Barta's bound for the XXZ model on an 8-site fragment of the face-centred cubic lattice

For 8 spins 1/2, H = Σ (−SᵢˣSⱼˣ − SᵢʸSⱼʸ − 0.5 SᵢᶻSⱼᶻ) over 14 bonds: 1–3, 1–4, 2–3, 2–5, 2–6, 3–4, 3–5, 3–6, 5–6, 5–7, 5–8, 6–7, 6–8, 7–8. Bound the lowest energy E with total Sᶻ = 0, and the step from E to the lowest energy with Sᶻ = 1.

Bounds are rounded outwards (lower ones down, upper ones up) unless marked “about”, and the stars' minima are rounded down. Errors and the step's range come from the printed bounds.

Every exchange element is −1/2, though the graph has odd loops, so E ≥ min Hψ/ψ for any ψ > 0 on the 70 configurations with 4 spins down. If a counts antiparallel bonds, ψ = 1 has Hψ/ψ = −1.75 − 0.25a. As a is at most 10 and averages 14×2×4×4/(8×7) = 8, −4.25 ≤ E ≤ −3.750.

Take ψ = tᵃ with t = 1.09. Exchanging an antiparallel bond's spins adds −½t^(the change in a) to the diagonal energy. The worst configuration at each a:
a | configurations | down spins of the worst | Hψ/ψ
10 | 2 | {1,4,5,6} | 0.75 − ½(2t⁻¹ + 6t⁻² + 2t⁻⁴) ≥ −3.401
9 | 32 | {1,2,5,7} | 0.5 − ½(8 + t⁻¹) ≥ −3.959
8 | 16 | {2,3,5,7} | 0.25 − ½(t² + 2t + 3 + 2t⁻²) ≥ −3.776
7 | 8 | {1,2,3,5} | −½(4t² + t + 2) ≥ −3.922
6 | 10 | {2,3,5,6} | −0.25 − ½(2t³ + 4t²) ≥ −3.922
4 | 2 | {1,2,3,4} | −0.75 − ½(2t⁴ + 2t²) ≥ −3.350
So E ≥ −3.959. Raising t worsens the row a = 6, and lowering it a = 9. Numerically, those values of a hold 6.2% and 62% of the true state's weight.

For comparison, a star of d bonds with Sᶻ = m has its lowest level at −Δ/4 − ½√((d+1)²/4 + (Δ² − 1)m²) if |m| ≤ (d − 1)/2, where Δ = −0.5 is the zz coupling. Its polarized states, at Δd/4, lie higher. H is half the sum of the stars of 2, 3 and 5 bonds around every site, with the minima 0.125 − ½√(1.5² − 0.75×0.5²), 0.125 − 4/4 and 0.125 − 6/4, so E ≥ ½(−2×0.594 − 3×0.875 − 3×1.375) = −3.969.

The eigenvector certifies −3.81192 ≤ E ≤ −3.81191. Barta's and Rayleigh's bounds, each optimized, with parameters counted after symmetry and errors relative to that upper end:
  tᵃ (1 parameter): −3.957 (3.8%) and −3.793 (0.50%)
  a factor per bond (8 parameters): −3.8181 (0.16%) and −3.81190 (<0.001%)
  + pairs at distance 2 (8 parameters): −3.8181 (0.16%) and −3.81190 (<0.001%)
  + all pairs (8 parameters): −3.8181 (0.16%) and −3.81190 (<0.001%)
Rayleigh's best t is about 1.112, and at its unrounded value Barta's bound is about −4.1.

With 3 spins down, such functions give [−3.6896, −3.6862]. So by them alone the step lies between −3.6896 + 3.8119 = 0.1223 and −3.6862 + 3.8181 = 0.1319. That sector's eigenvector certifies [−3.68622, −3.68621], and the two eigenvectors narrow the difference to [0.12569, 0.12571].